Raising a lower bound a few operators at a time: 9 electrons in 6 orbitals of the radical [N]=CF

The radical CHFN (SMILES [N]=CF). It lies in the xy plane. Bond lengths in Å: C–F 1.33. We keep 9 electrons in 6 localized ROHF/cc-pVDZ orbitals of the doublet, and freeze the other 14. Filled in the mean field: 1 = sp(F), 2 = σ(C–F), 3 = pz(F), 4 = p(F). Half filled: 5 = p(N). Empty: 6 = σ*(C–F).

Let a_p and b_p remove an up and a down electron from orbital p, and E_pq = a_p†a_q + b_p†b_q. Then H = Σ h_pq E_pq + ½ Σ (pq|rs) (E_pq E_rs − δ_qr E_ps) is defined by these rounded integrals, with h_pq = h_qp and (pq|rs) = (qp|rs) = (rs|pq). Any others are set to zero. That can drop small repulsion integrals, apart from their mean field, which we add to h. With that and the rounding, this H is only a model of the active space. Energies are in millihartree.
h11 = −6856, h22 = −6545, h33 = −6307, h44 = −6357, h55 = −2578, h66 = −4325, h12 = −525, h14 = 6, h15 = 117, h16 = 55, h24 = −6, h25 = −441, h26 = 1114, h45 = 76, h46 = 7, h56 = 584
(11|11) = 1004, (11|22) = 651, (11|33) = 832, (11|44) = 844, (11|55) = 232, (11|66) = 526, (22|22) = 926, (22|33) = 739, (22|44) = 744, (22|55) = 306, (22|66) = 714, (33|33) = 870, (33|44) = 795, (33|55) = 254, (33|66) = 573, (44|44) = 892, (44|55) = 254, (44|66) = 574, (55|55) = 634, (55|66) = 363, (66|66) = 652
(12|12) = 28, (13|13) = 134, (14|14) = 138, (15|15) = 5, (16|16) = 36, (23|23) = 70, (24|24) = 69, (25|25) = 17, (26|26) = 175, (34|34) = 43, (35|35) = 2, (36|36) = 25, (45|45) = 2, (46|46) = 25, (56|56) = 41
(11|12) = −11, (11|15) = −44, (11|16) = 59, (11|24) = 3, (11|25) = 68, (11|26) = −183, (11|45) = −14, (11|56) = −77, (22|12) = 54, (22|16) = −64, (22|24) = 2, (22|25) = 75, (22|26) = −126, (22|45) = −8, (22|46) = −2, (22|56) = −90, (33|12) = 45, (33|15) = −19, (33|16) = −11, (33|24) = 3, (33|25) = 72, (33|26) = −183, (33|45) = −12, (33|56) = −79, (44|12) = 46, (44|15) = −20, (44|16) = −10, (44|24) = 3, (44|25) = 72, (44|26) = −189, (44|45) = −14, (44|56) = −80, (55|14) = −6, (55|15) = 20, (55|16) = −19, (55|24) = −10, (55|25) = −34, (55|26) = 30, (55|45) = 3, (55|46) = −4, (55|56) = 81, (66|12) = 19, (66|15) = 4, (66|16) = −52, (66|24) = −2, (66|25) = 32, (66|26) = −20, (66|45) = −4, (66|46) = −2, (66|56) = −57
(12|15) = 7, (12|16) = −23, (12|25) = 9, (12|26) = −31, (12|56) = −5, (13|23) = 57, (13|35) = 3, (13|36) = −22, (14|15) = −4, (14|24) = 57, (14|45) = 2, (14|46) = −24, (15|16) = −12, (15|24) = −2, (15|25) = −4, (15|26) = 9, (15|56) = 5, (16|26) = −11, (16|56) = 5, (23|35) = 9, (23|36) = −30, (24|26) = −2, (24|45) = 8, (24|46) = −32, (25|26) = −43, (25|45) = −2, (25|56) = −17, (26|45) = 6, (26|56) = 21, (35|36) = −6, (45|46) = −6, (45|56) = 2

E₀ is the lowest energy of this finite-basis H for 9 electrons with total spin 1/2. ⟨H⟩ is linear in the moments γ_pq = ⟨E_pq⟩ and Γ(pq|rs) = ⟨E_pq E_rs⟩ − δ_qr γ_ps, the spin-free one- and two-electron reduced density matrices (RDMs). As H is real, we can take the state to be real, with γ_pq = γ_qp and Γ(pq|rs) = Γ(rs|pq) = Γ(qp|sr). Minimizing ⟨H⟩ over all values of the moments that meet a chosen set of necessary conditions is a semidefinite program, and gives a lower bound (the variational 2-RDM method, or bootstrap).

Our operators are the excitations E_pq, the triplet excitations M_pq = √6 b_p†a_q, the singlet pairs S_pq = b_q a_p + b_p a_q, the triplet pairs T_pq = √6 a_q a_p, the hole pairs S† and T†, and c_p = √2 a_p and c†. The square roots only clear fractions. Averaging a state over all directions of its spin leaves γ and Γ unchanged, so we always do so, for trial states too. Then γ and Γ determine the averages of our operators' products. Normal ordering gives
⟨M_pq†M_rs⟩ = 3δ_pr γ_qs − Γ(qp|rs) − 2Γ(qs|rp)
⟨S_pq†S_rs⟩ = Γ(pr|qs) + Γ(ps|qr)
⟨T_pq†T_rs⟩ = Γ(pr|qs) − Γ(ps|qr)
For holes, add 2δ_pq w_rs + 2δ_rs w_pq − δ_ps w_rq − δ_rq w_ps to each Γ(pq|rs), where w = δ − γ.

The N-representability conditions that we impose are:
- Sum rules, two for the number of electrons and one for the total spin: Σ γ_pp = 9, Σ_r Γ(pq|rr) = 8γ_pq and Σ Γ(pq|qp) = −24.
- Box bounds: 0 ≤ γ_pp ≤ 2, 0 ≤ Γ(pp|qq) ≤ 4, and any other γ is within ±1 and Γ within ±2.
- ⟨A†A⟩ ≥ 0 for each single operator A above.
- The square O†O has ⟨O†O⟩ ≥ 0 for every real combination O of the operators in a chosen basis, so that their moment matrix ⟨A†B⟩ is positive semidefinite. It has a block for each type of operator, and the constant 1 counts as type E. Complete blocks give the P (S, T), Q (S†, T†) and G (E, M) conditions.

This H is small enough to diagonalize, so we do that first. To make a trial state, we take the main kets of the exact lowest state, and optimize and round their amplitudes. This trial state, which we don't normalize, gives an upper bound. In its kets, pq creates the singlet pair a_p†b_q† + a_q†b_p†, pp creates a_p†b_p†, and a lone p creates a_p†.
ψ = 500|11 22 33 44 5⟩ − 38|11 33 44 66 5⟩ − 12|11 33 44 55 6⟩ − 10|12 33 44 66 5⟩ − 8|11 33 44 56 2⟩ − 7|22 33 44 66 5⟩ − 6|11 22 33 66 5⟩ − 6|11 22 44 66 5⟩ + 6|11 33 44 66 2⟩ − 4|12 33 44 55 6⟩ + 4|22 33 44 56 1⟩ + 3|11 33 44 55 2⟩ − 3|22 33 44 55 6⟩
Its energy is U ≈ −31510.539, and its correlation energy, counted from its first ket, is 16.5. The orbitals hold 2.00, 1.99, 2.00, 2.00, 1.00 and 0.02 electrons, each rounded separately. By the gap we mean U minus the lower bound, and by a gain or loss a rise or fall of the lower bound. We also solve with complete blocks beforehand, and use that bound and E₀ to judge our progress and decide when to stop.

We start with these operators in the basis:
Complete blocks: E, S†, T
The bound is then −31515.12.

At each step we look for single operators or small groups that would rule out the current minimizer, and shortlist them, mainly by cheap estimates that use ψ. We try each candidate by solving again, and keep the one that raises the bound most per operator. Those that we show or work through are picked afterwards: the winner, and a sample that favours large gains and violations. Choices are made before rounding, and ties or very near ties are broken arbitrarily. Gains, losses and computed bounds follow from the rounded gaps, so a very small gain or loss shows as zero. Moments, matrix entries, weights and other diagnostics are each rounded from unrounded values, so they can disagree in the last digits, or show as zero when small. Numbers are computed in floating point unless they are called proved. Proved bounds are rounded outwards, and the windows between them come from the printed numbers, as do percentages. By the minimizer we mean the optimal moments, taken near their analytic centre if they aren't unique.

The dual solution is a certificate: it writes ⟨H⟩ as the bound plus nonnegative terms, such as weighted squares. A term's slack is its value in ψ, so the slacks add up to the gap and show where the bound, or ψ, falls short. In a tight certificate, an operator's square can therefore have a large weight only if the operator nearly annihilates ψ. A certificate's split into squares isn't unique, so squares that we quote in different places can come from different splits. If a square averages to −v at the minimizer, forcing it up to zero should raise the bound by about kv²/2, where k is its stiffness. A new operator often gains more than that, since it allows other squares too. One extra solve gives the stiffness of every square: 1/k = gᵀ(∇²Φ)⁻¹g, where g is the gradient of that average with respect to the independent moments, and Φ = −μ Σ log det is the interior-point solver's barrier, summed over the blocks and scalar inequalities, at the central path's point with μ = gap/200.

Step 1. The gap is 4.58. We try 12 candidates, and show 8.
(a) The minimizer has Γ(56|56) = −0.063 (0.00 in ψ; coefficient 41 in ⟨H⟩, counting every term with this moment), Γ(55|55) = 0.00 and Γ(66|66) = 0.01. For O = S55 + 0.9 S66,
⟨O†O⟩ = 2Γ(55|55) + 1.62Γ(66|66) + 3.6Γ(56|56) = 0.00 + 0.02 − 0.23 = −0.21, against 0.027 in ψ.
Adding S55 and S66 would give the enlarged matrix the lowest eigenvalue −0.11, whose eigenvector's square has stiffness 96, which suggests a gain of 0.58. They gain 0.66.
(b) The minimizer has Γ(22|22) = 1.98, Γ(25|25) = 0.01 and Γ(26|26) = −0.17. For O = S55 + S66 + 0.1 S22,
⟨O†O⟩ = 2Γ(55|55) + 2Γ(66|66) + 0.02Γ(22|22) + 4Γ(56|56) + 0.4Γ(25|25) + 0.4Γ(26|26) = 0.00 + 0.02 + 0.04 − 0.25 + 0.00 − 0.07 = −0.26, against 0.012 in ψ.
Adding S22, S55 and S66 would give eigenvalue −0.13 and stiffness 98, so we expect 0.83. They gain 0.81.
Gains from other candidates: M12 and M22 → 0.27; M21 and M22 → 0.32; M21, M22 and M25 → 0.60; T12†, T25† and T26† → 0.44; T25† and T26† → 0.32; T25†, T26† and T56† → 0.42.
We keep S55 and S66. Since S66 takes an electron from the nearly empty σ*(C–F), it nearly annihilates ψ, and its square averages to only 0.029 there. The new certificate has S66 in the square of S55 + 0.52 S66, with weight 12, and its cross terms with S66 supply 25 of the coefficient 41 of Γ(56|56) in ⟨H⟩.

Step 2. The gap is 3.92. We try 16 candidates, and show 8.
(a) The minimizer has Γ(56|56) = −0.0091 (0.000 in ψ; coefficient 41 in ⟨H⟩), Γ(55|55) = 0.0048, Γ(55|56) = −0.0044, Γ(55|66) = 0.021, Γ(56|65) = −0.011, Γ(56|66) = −0.0050 and Γ(66|66) = 0.017. For O = S55 + 0.8 S56 + 0.6 S66,
⟨O†O⟩ = 2Γ(55|55) + 0.64[Γ(55|66) + Γ(56|65)] + 0.72Γ(66|66) + 3.2Γ(55|56) + 2.4Γ(56|56) + 1.92Γ(56|66) = 0.0096 + 0.0064 + 0.0122 − 0.0141 − 0.0218 − 0.0096 = −0.0173, against 0.0068 in ψ.
Adding S56 would give eigenvalue −0.0084 and stiffness 10000, so we expect 0.35. It gains 0.27.
(b) The minimizer has γ56 = −0.008 (−0.003 in ψ; coefficient 1168 in ⟨H⟩) and γ66 = 0.019 (0.016 in ψ). For A = T26† and B = T25†,
⟨A†A⟩ = 6 − 3γ22 − 3γ66 + Γ(22|66) − Γ(26|62) = 0
⟨A†B⟩ = −3γ56 + Γ(22|56) − Γ(25|62) = 0.013, ⟨B†B⟩ = 6 − 3γ22 − 3γ55 + Γ(22|55) − Γ(25|52) = 0.023
So O = A − 0.5B has ⟨O†O⟩ = −0.0073, against 0.00090 in ψ.
Adding T25† and T26† would give eigenvalue −0.0059 and stiffness 15000, so we expect 0.26. They gain 0.46.
(c) The minimizer has Γ(56|56) = −0.009 (0.000 in ψ; coefficient 41 in ⟨H⟩). For A = S55, B = S66 and C = S15,
⟨A†A⟩ = 2Γ(55|55) = 0.0095
⟨A†B⟩ = 2Γ(56|56) = −0.0182, ⟨B†B⟩ = 2Γ(66|66) = 0.0347
⟨A†C⟩ = 2Γ(15|55) = 0.042, ⟨B†C⟩ = 2Γ(16|56) = 0.000, ⟨C†C⟩ = Γ(11|55) + Γ(15|51) = 1.00
So O = A + 0.5B − 0.04C has ⟨O†O⟩ = −0.0018, against 0.012 in ψ.
Adding S15 would give eigenvalue −0.0014 and stiffness 11000, so we expect 0.01. It gains 0.03.
Gains from other candidates: S12, S22 and S25 → 0.30; S22 → 0.15; S22 and S25 → 0.27; T25†, T26† and T56† → 0.70; T26† and T56† → 0.34.
We keep S56, which takes a singlet pair from p(N) and σ*(C–F). Since S56 takes an electron from the nearly empty σ*(C–F), it nearly annihilates ψ, and its square averages to only 0.0090 there. The new certificate has S56 in the square of S56 + 0.99 S55 + 0.28 S66, with weight 32, and its cross terms with S56 supply 128 of the coefficient 162 of Γ(55|56) in ⟨H⟩.

Step 3. The gap is 3.65. We try 16 candidates, and show 7.
Terms with most slack, taking at most one from each block: the square of S25† − 0.65 S16† − 0.32 S46† − 0.26 S15† + … with weight 95 has 0.9; the square of E11 − 0.93 E56 − 0.92 E12 − 0.95 + … with weight 96 has 0.8.
(a) The minimizer has Γ(55|56) = −0.0040 (−0.0024 in ψ; coefficient 162 in ⟨H⟩) and Γ(56|66) = −0.0040 (−0.0026 in ψ; coefficient −114 in ⟨H⟩). For A = S55, B = S56, C = S66 and D = S22,
⟨A†A⟩ = 2Γ(55|55) = 0.0085
⟨A†B⟩ = 2Γ(55|56) = −0.0080, ⟨B†B⟩ = Γ(55|66) + Γ(56|65) = 0.0101
⟨A†C⟩ = 2Γ(56|56) = −0.0016, ⟨B†C⟩ = 2Γ(56|66) = −0.0080, ⟨C†C⟩ = 2Γ(66|66) = 0.0344
⟨A†D⟩ = 2Γ(25|25) = 0.000, ⟨B†D⟩ = 2Γ(25|26) = 0.055, ⟨C†D⟩ = 2Γ(26|26) = −0.346, ⟨D†D⟩ = 2Γ(22|22) = 3.97
So O = A + B + 0.9C + 0.06D has ⟨O†O⟩ = −0.0033, against 0.0043 in ψ.
Adding S22 would give eigenvalue −0.0012 and stiffness 15000, so we expect 0.01. It gains 0.02.
(b) The minimizer has γ66 = 0.0188 (0.0157 in ψ) and γ56 = −0.0059 (−0.0028 in ψ; coefficient 1168 in ⟨H⟩). For A = T26† and B = T25†,
⟨A†A⟩ = 6 − 3γ22 − 3γ66 + Γ(22|66) − Γ(26|62) = 0
⟨A†B⟩ = −3γ56 + Γ(22|56) − Γ(25|62) = 0.0114, ⟨B†B⟩ = 6 − 3γ22 − 3γ55 + Γ(22|55) − Γ(25|52) = 0.023
So O = A − 0.4B has ⟨O†O⟩ = −0.0054, against 0.00050 in ψ.
Adding T25† and T26† would give eigenvalue −0.0047 and stiffness 18000, so we expect 0.20. They gain 0.34.
(c) The minimizer has Γ(12|22) = 0.0037 (0.0009 in ψ; coefficient 108 in ⟨H⟩). For A = M22 and B = M12,
⟨A†A⟩ = 3γ22 − 3Γ(22|22) = 0
⟨A†B⟩ = −3Γ(12|22) = −0.011, ⟨B†B⟩ = 3γ22 − 2Γ(11|22) − Γ(12|21) = 0.006
So O = A + 0.8B has ⟨O†O⟩ = −0.014, against 0.0016 in ψ.
Adding M12 and M22 would give eigenvalue −0.0084 and stiffness 6700, so we expect 0.24. They gain 0.46.
Gains from other candidates: M12, M22 and M25 → 0.63; M12, M22 and M66 → 0.69; S12 → 0.02; T16†, T25† and T26† → 0.65.
We keep M12 and M22.

Step 4. The gap is 3.19. We try 31 candidates, and show 9.
(a) For A = M22 and B = M11,
⟨A†A⟩ = 3γ22 − 3Γ(22|22) = 0.0003
⟨A†B⟩ = −Γ(11|22) − 2Γ(12|21) = −0.0047, ⟨B†B⟩ = 3γ11 − 3Γ(11|11) = 0.004
So O = A + 0.7B has ⟨O†O⟩ = −0.0043, against 0.0025 in ψ.
Adding M11 would give eigenvalue −0.0032 and stiffness 29000, so we expect 0.15. It gains 0.34.
(b) For A = M22 and B = M62,
⟨A†A⟩ = 3γ22 − 3Γ(22|22) = 0.00031
⟨A†B⟩ = −3Γ(22|26) = −0.057, ⟨B†B⟩ = 3γ22 − 2Γ(22|66) − Γ(26|62) = 5.94
So O = A + 0.01B has ⟨O†O⟩ = −0.00024, against 0.0045 in ψ.
Adding M62 would give eigenvalue −0.00033 and stiffness 160000, so we expect 0.01. It gains 0.03.
(c) The minimizer has γ66 = 0.0176 (0.0157 in ψ) and γ56 = −0.0040 (−0.0028 in ψ; coefficient 1168 in ⟨H⟩). For A = T26† and B = T25†,
⟨A†A⟩ = 6 − 3γ22 − 3γ66 + Γ(22|66) − Γ(26|62) = 0
⟨A†B⟩ = −3γ56 + Γ(22|56) − Γ(25|62) = 0.0098, ⟨B†B⟩ = 6 − 3γ22 − 3γ55 + Γ(22|55) − Γ(25|52) = 0.021
So O = A − 0.4B has ⟨O†O⟩ = −0.0045, against 0.00050 in ψ.
Adding T25† and T26† would give eigenvalue −0.0039 and stiffness 23000, so we expect 0.17. They gain 0.30.
Gains from other candidates: M16 → 0.10; M21 → 0.33; M21, M25 and M66 → 0.82; M25 → 0.17; M66 → 0.23; S22 → 0.05.
We keep M11, which flips the spin in sp(F).

Step 5. The gap is 2.850. We try 30 candidates, and show 8.
Slack in each block or other part of the certificate, leaving out any that rounds to zero: E 1.42, M 0.30, S 0.05, S† 0.97, T 0.11.
(a) The minimizer has γ66 = 0.0174 (0.0157 in ψ) and γ56 = −0.0049 (−0.0028 in ψ; coefficient 1168 in ⟨H⟩). For A = T26†, B = T25† and C = T56†,
⟨A†A⟩ = 6 − 3γ22 − 3γ66 + Γ(22|66) − Γ(26|62) = 0.0005
⟨A†B⟩ = −3γ56 + Γ(22|56) − Γ(25|62) = 0.010, ⟨B†B⟩ = 6 − 3γ22 − 3γ55 + Γ(22|55) − Γ(25|52) = 0.024
⟨A†C⟩ = −3γ25 + Γ(25|66) − Γ(26|65) = 0.09, ⟨B†C⟩ = 3γ26 + Γ(25|56) − Γ(26|55) = 0.10, ⟨C†C⟩ = 6 − 3γ55 − 3γ66 + Γ(55|66) − Γ(56|65) = 2.97
So O = A − 0.3B − 0.02C has ⟨O†O⟩ = −0.0046, against 0.0015 in ψ.
Adding T25†, T26† and T56† would give eigenvalue −0.0044 and stiffness 21000, so we expect 0.20. They gain 0.277.
(b) The minimizer has γ25 = −0.032 (−0.007 in ψ; coefficient −882 in ⟨H⟩) and Γ(12|51) = 0.033 (0.007 in ψ; coefficient 14 in ⟨H⟩). For A = M22, B = M11, C = M16 and D = M25,
⟨A†A⟩ = 3γ22 − 3Γ(22|22) = 0.0032
⟨A†B⟩ = −Γ(11|22) − 2Γ(12|21) = −0.0033, ⟨B†B⟩ = 3γ11 − 3Γ(11|11) = 0.003
⟨A†C⟩ = −2Γ(12|26) − Γ(16|22) = 0.0032, ⟨B†C⟩ = 3γ16 − 3Γ(11|16) = 0.0008, ⟨C†C⟩ = 3γ66 − 2Γ(11|66) − Γ(16|61) = 0.004
⟨A†D⟩ = 3γ25 − 3Γ(22|25) = −0.0084, ⟨B†D⟩ = −Γ(11|25) − 2Γ(12|51) = −0.001, ⟨C†D⟩ = −2Γ(12|56) − Γ(16|52) = 0.002, ⟨D†D⟩ = 3γ55 − 2Γ(22|55) − Γ(25|52) = 0.028
So O = A + 0.6B − 0.6C + 0.3D has ⟨O†O⟩ = −0.0063, against 0.0015 in ψ.
Adding M16 and M25 would give eigenvalue −0.0033 and stiffness 30000, so we expect 0.16. They gain 0.464, and separately they gain 0.150 and 0.221.
Gains from other candidates: M25 → 0.221; M25, M56 and M66 → 0.576; M26 → 0.119; M52 → 0.170; M56 and M66 → 0.388; S22 → 0.019.
We keep M16 and M25.

Step 6. The gap is 2.386. We try 30 candidates, and show 7.
Terms with most slack: the square of E56 + 0.78 E12 − 0.61 E25 − 0.9 + … with weight 81 has 0.8; the square of S25† − 0.83 S16† − 0.55 S15† + 0.52 S22† + … with weight 62 has 0.7.
(a) The minimizer has Γ(66|66) = 0.0168 (0.0143 in ψ). For A = M66 and B = M16,
⟨A†A⟩ = 3γ66 − 3Γ(66|66) = 0
⟨A†B⟩ = −3Γ(16|66) = −0.0029, ⟨B†B⟩ = 3γ66 − 2Γ(11|66) − Γ(16|61) = 0.004
So O = A + 0.5B has ⟨O†O⟩ = −0.0019, against 0.0038 in ψ.
Adding M66 would give eigenvalue −0.0028 and stiffness 3200, so we expect 0.013. It gains 0.144.
(b) The minimizer has Γ(22|25) = −0.032 (−0.006 in ψ; coefficient 150 in ⟨H⟩). For A = M22, B = M11 and C = M52,
⟨A†A⟩ = 3γ22 − 3Γ(22|22) = 0.0044
⟨A†B⟩ = −Γ(11|22) − 2Γ(12|21) = −0.0031, ⟨B†B⟩ = 3γ11 − 3Γ(11|11) = 0.0033
⟨A†C⟩ = −3Γ(22|25) = 0.097, ⟨B†C⟩ = −Γ(11|25) − 2Γ(12|51) = 0.000, ⟨C†C⟩ = 3γ22 − 2Γ(22|55) − Γ(25|52) = 2.98
So O = A + 0.7B − 0.03C has ⟨O†O⟩ = −0.0015, against 0.0041 in ψ.
Adding M52 would give eigenvalue −0.0016 and stiffness 43000, so we expect 0.055. It gains 0.152.
Gains from other candidates: M15 → 0.003; M15, M56 and M66 → 0.181; M45 → 0.010; S22 → 0.027; T25†, T26† and T56† → 0.108.
We keep M52, which moves an electron from σ(C–F) to p(N) and flips its spin.

Step 7. The gap is 2.234. We try 29 candidates, and show 10.
add | lowest eigenvector of the enlarged matrix | eigenvalue −v | eigenvector's square in ψ | k | kv²/2 | gain
M15, M66 | 0.7 M66 + 0.5 M15 + 0.3 M22 + 0.3 M25 + … | −0.0060 | 0.0022 | 2400 | 0.043 | 0.167
M26 | 0.8 M16 + 0.5 M22 + 0.3 M12 + 0.3 M26 + … | −0.0010 | 0.00041 | 50000 | 0.025 | 0.055
M46 | 0.6 M11 − 0.4 M12 − 0.4 M46 + 0.4 M22 + … | −0.00014 | 0.00082 | 51000 | <0.001 | 0.003
M62 | 0.7 M22 + 0.6 M12 + 0.4 M16 + 0.014 M62 + … | −0.00031 | 0.00046 | 170000 | 0.008 | 0.022
M66 | 0.8 M66 + 0.4 M22 + 0.3 M16 + 0.2 M12 + … | −0.0034 | 0.0028 | 3600 | 0.021 | 0.156
S12, S22 | 0.7 S66 + 0.6 S55 + 0.4 S56 + 0.05 S22 + … | −0.0035 | 0.0011 | 7400 | 0.045 | 0.067
S16 | 0.7 S55 + 0.6 S56 + 0.2 S66 − 0.1 S16 | −0.00024 | 0.0011 | 99000 | 0.003 | 0.009
S22 | 0.7 S55 + 0.5 S66 + 0.5 S56 + 0.04 S22 | −0.0022 | 0.0014 | 13000 | 0.031 | 0.048
S25 | 0.8 S56 + 0.6 S55 + 0.2 S66 − 0.03 S25 | −0.00050 | 0.0017 | 170000 | 0.021 | 0.029
S26 | 0.7 S55 + 0.6 S56 − 0.3 S26 + 0.2 S66 | −0.00016 | 0.0011 | 110000 | 0.001 | 0.006
We keep M66, which flips the spin in σ*(C–F). The new certificate has M66 in the square of M22 + 0.59 M11 + 0.48 M12 + 0.32 M66 + …, with weight 169.

Step 8. The gap is 2.078. We try 29 candidates, and show 9.
(a) The minimizer has Γ(25|56) = 0.07 (0.02 in ψ; coefficient −34 in ⟨H⟩) and Γ(26|26) = −0.161 (−0.151 in ψ; coefficient 175 in ⟨H⟩). For A = M26, B = M62 and C = M55,
⟨A†A⟩ = 3γ66 − 2Γ(22|66) − Γ(26|62) = 0.0446
⟨A†B⟩ = −3Γ(26|26) = 0.4835, ⟨B†B⟩ = 3γ22 − 2Γ(22|66) − Γ(26|62) = 5.95
⟨A†C⟩ = −2Γ(25|56) − Γ(26|55) = −0.149, ⟨B†C⟩ = −2Γ(25|56) − Γ(26|55) = −0.15, ⟨C†C⟩ = 3γ55 − 3Γ(55|55) = 3.00
So O = A − 0.08B + 0.05C has ⟨O†O⟩ = −0.00088, against 0.0083 in ψ.
Adding M26, M55 and M62 would give eigenvalue −0.0033 and stiffness 16000, so we expect 0.087. They gain 0.288, and separately they gain 0.012, 0.009 and 0.008.
(b) The minimizer has Γ(25|56) = 0.07 (0.02 in ψ; coefficient −34 in ⟨H⟩) and Γ(26|26) = −0.161 (−0.151 in ψ; coefficient 175 in ⟨H⟩). For A = M26, B = M62, C = M55 and D = M61,
⟨A†A⟩ = 3γ66 − 2Γ(22|66) − Γ(26|62) = 0.0446
⟨A†B⟩ = −3Γ(26|26) = 0.483, ⟨B†B⟩ = 3γ22 − 2Γ(22|66) − Γ(26|62) = 5.95
⟨A†C⟩ = −2Γ(25|56) − Γ(26|55) = −0.149, ⟨B†C⟩ = −2Γ(25|56) − Γ(26|55) = −0.15, ⟨C†C⟩ = 3γ55 − 3Γ(55|55) = 3.00
⟨A†D⟩ = −3Γ(16|26) = −0.131, ⟨B†D⟩ = 3γ12 − 2Γ(12|66) − Γ(16|62) = 0.00, ⟨C†D⟩ = −2Γ(15|56) − Γ(16|55) = 0.07, ⟨D†D⟩ = 3γ11 − 2Γ(11|66) − Γ(16|61) = 5.95
So O = A − 0.08B + 0.05C + 0.02D has ⟨O†O⟩ = −0.0035, against 0.0060 in ψ.
Adding M26, M55, M61 and M62 would give eigenvalue −0.0069 and stiffness 16000, so we expect 0.38. They gain 0.744.
Gains from other candidates: M15 → 0.011; M55, M61 and M62 → 0.143; M56 → 0.056; M62 → 0.008; S12 and S22 → 0.057; S22 → 0.040; T15†, T26† and T45† → 0.013.
We keep M26, M55, M61 and M62.

Step 9. The gap is 1.334. We try 29 candidates, and show 7.
Slack by part: single operators 0.06, E 0.42, M 0.54, S 0.05, S† 0.26.
Terms with most slack: the square of M26 − 0.91 M22 − 0.7 M12 − 0.47 M66 + … with weight 123 has 0.48; the square of E55 + 0.85 E56 + 0.64 E15 − 0.52 E25 + … with weight 42 has 0.20; the square of S16† − 0.74 S11† − 0.72 S22† − 0.56 S33† + … with weight 44 has 0.16.
(a) The minimizer has Γ(15|52) = 0.0002 (−0.0024 in ψ; coefficient −8 in ⟨H⟩). For A = M15 and B = M25,
⟨A†A⟩ = 3γ55 − 2Γ(11|55) − Γ(15|51) = 0.0023
⟨A†B⟩ = −2Γ(12|55) − Γ(15|52) = −0.0102, ⟨B†B⟩ = 3γ55 − 2Γ(22|55) − Γ(25|52) = 0.024
So O = A + 0.4B has ⟨O†O⟩ = −0.0020, against 0.00052 in ψ.
Adding M15 would give eigenvalue −0.0030 and stiffness 3800, so we expect 0.017. It gains 0.046.
(b) The minimizer has Γ(66|66) = 0.0159 (0.0143 in ψ) and Γ(56|66) = −0.0035 (−0.0026 in ψ; coefficient −114 in ⟨H⟩). For A = M66 and B = M56,
⟨A†A⟩ = 3γ66 − 3Γ(66|66) = 0.0016
⟨A†B⟩ = −3Γ(56|66) = 0.0104, ⟨B†B⟩ = 3γ66 − 2Γ(55|66) − Γ(56|65) = 0.024
So O = A − 0.4B has ⟨O†O⟩ = −0.0029, against 0.0014 in ψ.
Adding M56 would give eigenvalue −0.0048 and stiffness 7600, so we expect 0.088. It gains 0.276.
Gains from other candidates: M45 → 0.001; S12, S22 and S44 → 0.051; S22 → 0.039; T15† and T25† → 0.053; T15†, T25† and T26† → 0.069.
We keep M56, which moves an electron from σ*(C–F) to p(N) and flips its spin.

Step 10. The gap is 1.058. We try 27 candidates, and show 8.
(a) The minimizer has Γ(12|66) = 0.0085 (0.0079 in ψ; coefficient 38 in ⟨H⟩) and Γ(11|66) = 0.0291 (0.0286 in ψ). For A = M16, B = M26, C = M62 and D = M65,
⟨A†A⟩ = 3γ66 − 2Γ(11|66) − Γ(16|61) = 0.00480
⟨A†B⟩ = −2Γ(12|66) − Γ(16|62) = −0.01306, ⟨B†B⟩ = 3γ66 − 2Γ(22|66) − Γ(26|62) = 0.04209
⟨A†C⟩ = −3Γ(16|26) = −0.1205, ⟨B†C⟩ = −3Γ(26|26) = 0.4565, ⟨C†C⟩ = 3γ22 − 2Γ(22|66) − Γ(26|62) = 5.95
⟨A†D⟩ = −3Γ(16|56) = 0.0264, ⟨B†D⟩ = −3Γ(26|56) = 0.028, ⟨C†D⟩ = 3γ25 − 2Γ(25|66) − Γ(26|65) = −0.04, ⟨D†D⟩ = 3γ55 − 2Γ(55|66) − Γ(56|65) = 2.98
So O = A + 0.6B − 0.025C − 0.015D has ⟨O†O⟩ = −0.00033, against 0.00034 in ψ.
Adding M65 would give eigenvalue −0.00089 and stiffness 94000, so we expect 0.037. It gains 0.094.
(b) The minimizer has Γ(15|52) = −0.0002 (−0.0024 in ψ; coefficient −8 in ⟨H⟩) and Γ(12|55) = 0.0053 (0.0048 in ψ; coefficient 0 in ⟨H⟩). For A = M15 and B = M25,
⟨A†A⟩ = 3γ55 − 2Γ(11|55) − Γ(15|51) = 0.0022
⟨A†B⟩ = −2Γ(12|55) − Γ(15|52) = −0.0104, ⟨B†B⟩ = 3γ55 − 2Γ(22|55) − Γ(25|52) = 0.025
So O = A + 0.4B has ⟨O†O⟩ = −0.0021, against 0.00052 in ψ.
Adding M15 would give eigenvalue −0.0022 and stiffness 12000, so we expect 0.029. It gains 0.048.
(c) The minimizer has Γ(11|12) = 0.0040 (0.0036 in ψ; coefficient −22 in ⟨H⟩). For A = M11 and B = M21,
⟨A†A⟩ = 3γ11 − 3Γ(11|11) = 0.00337
⟨A†B⟩ = −3Γ(11|12) = −0.01201, ⟨B†B⟩ = 3γ11 − 2Γ(11|22) − Γ(12|21) = 0.0410
So O = A + 0.3B has ⟨O†O⟩ = −0.00015, against 0.00016 in ψ.
Adding M21 would give eigenvalue −0.00049 and stiffness 150000, so we expect 0.018. It gains 0.035.
Gains from other candidates: M33 → 0.023; M42 → 0.001; S12, S22 and S44 → 0.046; S22 → 0.035; T15† and T25† → 0.030.
We keep M65, which moves an electron from p(N) to σ*(C–F) and flips its spin.

Step 11. The gap is 0.964. We try 27 candidates, and show 9.
Terms with most slack: the square of M26 − 0.62 M22 − 0.48 M12 − 0.4 M66 + … with weight 159 has 0.32; the square of S16† − 0.9 S11† − 0.75 S33† − 0.65 S44† + … with weight 44 has 0.13; the square of E55 + 0.88 E26 + 0.52 E56 − 0.38 E22 + … with weight 173 has 0.10.
add | eigenvector | −v | in ψ | k | kv²/2 | gain
M15 | 0.9 M15 + 0.3 M25 + 0.2 M22 + 0.2 M12 + … | −0.0017 | 0.00032 | 14000 | 0.020 | 0.038
M21 | 0.6 M11 − 0.5 M16 + 0.5 M26 + 0.3 M21 + … | −0.00041 | 0.0010 | 190000 | 0.016 | 0.036
M33 | 0.8 M33 + 0.6 M66 + 0.1 M12 + 0.1 M16 + … | −0.00047 | 0.00057 | 44000 | 0.005 | 0.030
M45 | 0.6 M45 − 0.6 M66 − 0.4 M22 − 0.3 M11 + … | −0.0020 | 0.0010 | 2500 | 0.005 | 0.009
M51 | 0.7 M16 − 0.5 M26 + 0.3 M11 + 0.014 M51 + … | −0.00056 | 0.0011 | 250000 | 0.039 | 0.078
S12, S22 | 0.7 S55 + 0.6 S66 + 0.4 S56 + 0.04 S22 + … | −0.0018 | 0.00093 | 14000 | 0.023 | 0.036
S12, S22, S44 | 0.7 S55 + 0.6 S66 + 0.3 S56 + 0.05 S22 + … | −0.0022 | 0.00089 | 12000 | 0.029 | 0.039
S22 | 0.8 S55 + 0.5 S66 + 0.4 S56 + 0.03 S22 | −0.0012 | 0.0010 | 28000 | 0.020 | 0.029
T15†, T25† | 0.9 T15† + 0.3 T25† | −0.0013 | 0.00033 | 19000 | 0.016 | 0.024
We keep M51, which moves an electron from sp(F) to p(N) and flips its spin.

Step 12. The gap is 0.886. We try 26 candidates, and show 9.
Slack by part: single operators 0.06, E 0.25, M 0.35, S 0.04, S† 0.19.
add | eigenvector | −v | in ψ | k | kv²/2 | gain
M15 | 0.8 M15 − 0.4 M26 + 0.4 M25 + 0.2 M22 + … | −0.0022 | 0.00038 | 13000 | 0.031 | 0.045
M33 | 0.8 M33 + 0.6 M66 + 0.2 M16 + 0.2 M12 + … | −0.00048 | 0.00064 | 45000 | 0.005 | 0.029
M45 | 0.7 M45 − 0.5 M66 − 0.4 M22 − 0.2 M11 + … | −0.0019 | 0.0010 | 2500 | 0.005 | 0.009
M46 | 0.9 M46 + 0.3 M16 − 0.3 M26 − 0.2 M56 + … | −0.0013 | 0.0020 | 4800 | 0.004 | 0.009
M46, M64 | 0.9 M46 − 0.2 M56 − 0.2 M26 + 0.2 M16 + … | −0.0026 | 0.0015 | 5200 | 0.018 | 0.101
S12, S22 | 0.7 S55 + 0.6 S66 + 0.3 S56 + 0.04 S22 + … | −0.0019 | 0.0010 | 14000 | 0.025 | 0.037
S22 | 0.8 S55 + 0.5 S66 + 0.4 S56 + 0.03 S22 | −0.0012 | 0.0011 | 27000 | 0.019 | 0.030
S46 | 0.8 S55 + 0.6 S56 + 0.2 S66 + 0.07 S46 | −0.000074 | 0.00068 | 300000 | 0.001 | 0.003
T16†, T26† | 0.8 T16† + 0.5 T26† | −0.00036 | 0.00014 | 280000 | 0.018 | 0.035
We keep M46 and M64. To see why M46 and M64 go together, note that M46|11 22 33 66 5⟩ = −M64|11 22 33 44 5⟩. These kets have amplitudes −6 and 500 in ψ, so they cancel in M46 − 0.012 M64. Its square averages to 0.0000006 in ψ, against 0.00086 for M46 alone.

With 19 operators added, the bound is −31511.324 and the gap is 0.785. We stop here, because little is left to gain in this way.

To judge what completing one block would gain, we can add up kv²/2 over the negative eigenvectors that it would have at the last minimizer:
block | lowest eigenvalue | Σ kv²/2 | gain
M | −0.0024 | 0.11 | 0.188
S | −0.0024 | 0.024 | 0.040
T† | −0.0018 | 0.044 | 0.098
Completing every block, which gives all of P, Q and G, would leave a gap of 0.536. Adding the T1 and T2 conditions as well, ⟨O†O + OO†⟩ ≥ 0 for every cubic O, would leave 0.202.

The sum-of-squares certificate for the conditions that we chose, rounded to rational numbers and verified in exact arithmetic, proves E₀ ≥ −31511.325. These are some of its main squares:
weight | operator | slack
326 | E26 + 0.53 E55 + 0.17 E56 − 0.21 + … | 0.05
318 | S26† + 0.35 S16† − 0.33 S22† − 0.25 S25† + … | 0.004
254 | S12† + 0.58 S22† − 0.44 S16† + 0.15 S44† + … | 0.01
205 | M16 − 0.12 M12 + 0.07 M11 + 0.05 M66 + … | 0.04
193 | M26 − 0.51 M22 − 0.31 M66 − 0.3 M11 + … | 0.23
71 | E55 + 0.69 E56 − 0.49 E66 + 0.64 + … | 0.07
The operator S26† + 3.3 S16† puts an electron into the combination of orbitals φ2 + 3.3φ1 (where φ_p is orbital p), which already holds 2.00 electrons. So its square averages to only 0.00029 in ψ, against 0.00092 for S26† alone.

With the trial state, we have proved −31511.325 ≤ E₀ ≤ −31510.539, a window of 0.786, or 4.8% of ψ's correlation energy. Our earlier diagonalization gave E₀ ≈ −31510.740, so the lower bound is off by 0.585 and the upper by 0.201.